A ferromagnet with one antiferromagnetic bond on a wheel with six spokes

For spins ½, Dᵢⱼ = 1/4 − Sᵢ·Sⱼ projects a pair on its singlet. Up to which K is the polarized state, of energy 0, a ground state?
  (a) H = D₁₂ + D₁₆ + D₁₇ + D₂₃ + D₂₇ + D₃₄ + D₃₇ + D₄₅ + D₄₇ + D₅₇ + D₆₇ − K·D₅₆
  (b) H = D₁₂ + D₁₆ + 4D₁₇ + 4D₂₃ + D₂₇ + 4D₃₄ + D₃₇ + D₄₅ + D₄₇ + D₅₆ + 4D₅₇ − K·D₆₇
  (c) H = 2D₁₂ + 2D₁₆ + D₁₇ + 2D₂₃ + D₂₇ + 2D₃₄ + D₃₇ + 2D₄₅ + D₄₇ + 2D₅₆ + D₅₇ − K·D₆₇

Bounds are rounded outwards (lower ones down, upper ones up).

(a) By the octopus inequality of Caputo, Liggett and Richthammer, a star of positive couplings obeys Σᵢ JᵢDₖᵢ ≥ Σ JᵢJⱼDᵢⱼ/ΣJ, summed over the pairs of its ends, just as a star of conductances equals a mesh. Remove sites 1, 2, 3, 4 and 7 in turn:
  D₁₂ + D₁₆ + D₁₇ ≥ (1/3)D₂₆ + (1/3)D₂₇ + (1/3)D₆₇, making (4/3)D₂₇ and (4/3)D₆₇
  D₂₃ + (1/3)D₂₆ + (4/3)D₂₇ ≥ (1/8)D₃₆ + (1/2)D₃₇ + (1/6)D₆₇, making (3/2)D₃₇ and (3/2)D₆₇
  D₃₄ + (1/8)D₃₆ + (3/2)D₃₇ ≥ (1/21)D₄₆ + (4/7)D₄₇ + (1/14)D₆₇, making (11/7)D₄₇ and (11/7)D₆₇
  D₄₅ + (1/21)D₄₆ + (11/7)D₄₇ ≥ (1/55)D₅₆ + (3/5)D₅₇ + (1/35)D₆₇, making (8/5)D₅₇ and (8/5)D₆₇
  (8/5)D₅₇ + (8/5)D₆₇ ≥ (4/5)D₅₆, making (9/11)D₅₆
So H ≥ (9/11 − K)D₅₆, whatever the number of flipped spins.

One flipped spin with amplitudes cᵢ has 2⟨ψ|Dᵢⱼ|ψ⟩ = (cᵢ − cⱼ)². Take the network's voltages, in reverse order: c₅ = 22, c₆ = 0,
  c₇ = (c₅ + c₆)/2 = 11
  c₄ = (21c₅ + 33c₇ + c₆)/55 = 15
  c₃ = (8c₄ + 12c₇ + c₆)/21 = 12
  c₂ = (3c₃ + 4c₇ + c₆)/8 = 10
  c₁ = (c₂ + c₆ + c₇)/3 = 7
Then 2⟨ψ|H|ψ⟩ = 3² + 7² + 4² + 2² + 1² + 3² + 1² + 7² + 4² + 11² + 11² − 22²K = 396 − 484K. The threshold is exactly K = 9/11 ≈ 0.8182.

Subtracting the mean of c leaves this unchanged, and makes the squared norm 1123 − 77²/7 = 276. At K = 1, then, the ground-state energy is at least 9/11 − 1 = −2/11 ≥ −0.1819 and at most (396 − 484)/(2·276) = −11/69 ≤ −0.1594. Numerically (uncertified) it is −0.162.

(b) Remove sites 1, 2, 3, 4 and 5 in turn:
  D₁₂ + D₁₆ + 4D₁₇ ≥ (1/6)D₂₆ + (2/3)D₂₇ + (2/3)D₆₇, making (5/3)D₂₇
  4D₂₃ + (1/6)D₂₆ + (5/3)D₂₇ ≥ (4/35)D₃₆ + (8/7)D₃₇ + (1/21)D₆₇, making (15/7)D₃₇ and (5/7)D₆₇
  4D₃₄ + (4/35)D₃₆ + (15/7)D₃₇ ≥ (16/219)D₄₆ + (100/73)D₄₇ + (20/511)D₆₇, making (173/73)D₄₇ and (55/73)D₆₇
  D₄₅ + (16/219)D₄₆ + (173/73)D₄₇ ≥ (8/377)D₅₆ + (519/754)D₅₇ + (1384/27521)D₆₇, making (385/377)D₅₆, (3535/754)D₅₇ and (303/377)D₆₇
  (385/377)D₅₆ + (3535/754)D₅₇ ≥ (38885/46371)D₆₇, making (202/123)D₆₇
So H ≥ (202/123 − K)D₆₇.

The voltages are c₆ = 123, c₇ = 0,
  c₅ = (22c₆ + 101c₇)/123 = 22
  c₄ = (219c₅ + 519c₇ + 16c₆)/754 = 9
  c₃ = (140c₄ + 75c₇ + 4c₆)/219 = 8
  c₂ = (24c₃ + 10c₇ + c₆)/35 = 9
  c₁ = (c₂ + c₆ + 4c₇)/6 = 22
Then 2⟨ψ|H|ψ⟩ = 13² + 101² + 4·22² + 4·1² + 9² + 4·1² + 8² + 13² + 9² + 101² + 4·22² − 123²K = 24846 − 15129K. The threshold is exactly K = 202/123 ≈ 1.6423.

The squared norm becomes 16323 − 193²/7 = 77012/7. At K = 2, then, the ground-state energy is at least 202/123 − 2 = −44/123 ≥ −0.3578 and at most (24846 − 30258)/(2·(77012/7)) ≤ −0.2459. Numerically it is −0.254.

(c) Remove sites 1, 2, 3, 4 and 5 in turn:
  2D₁₂ + 2D₁₆ + D₁₇ ≥ (4/5)D₂₆ + (2/5)D₂₇ + (2/5)D₆₇, making (7/5)D₂₇
  2D₂₃ + (4/5)D₂₆ + (7/5)D₂₇ ≥ (8/21)D₃₆ + (2/3)D₃₇ + (4/15)D₆₇, making (5/3)D₃₇ and (2/3)D₆₇
  2D₃₄ + (8/21)D₃₆ + (5/3)D₃₇ ≥ (16/85)D₄₆ + (14/17)D₄₇ + (8/51)D₆₇, making (31/17)D₄₇ and (14/17)D₆₇
  2D₄₅ + (16/85)D₄₆ + (31/17)D₄₇ ≥ (32/341)D₅₆ + (10/11)D₅₇ + (16/187)D₆₇, making (714/341)D₅₆, (21/11)D₅₇ and (10/11)D₆₇
  (714/341)D₅₆ + (21/11)D₅₇ ≥ (714/715)D₆₇, making (124/65)D₆₇
So H ≥ (124/65 − K)D₆₇.

The voltages are c₆ = 65, c₇ = 0,
  c₅ = (34c₆ + 31c₇)/65 = 34
  c₄ = (170c₅ + 155c₇ + 16c₆)/341 = 20
  c₃ = (42c₄ + 35c₇ + 8c₆)/85 = 16
  c₂ = (10c₃ + 7c₇ + 4c₆)/21 = 20
  c₁ = (2c₂ + 2c₆ + c₇)/5 = 34
Then 2⟨ψ|H|ψ⟩ = 2·14² + 2·31² + 34² + 2·4² + 20² + 2·4² + 16² + 2·14² + 20² + 2·31² + 34² − 65²K = 8060 − 4225K. The threshold is exactly K = 124/65 ≈ 1.9077.

The squared norm becomes 7593 − 189²/7 = 2490. At K = 2, then, the ground-state energy is at least 124/65 − 2 = −6/65 ≥ −0.0924 and at most (8060 − 8450)/(2·2490) = −13/166 ≤ −0.0783. Numerically it is −0.079.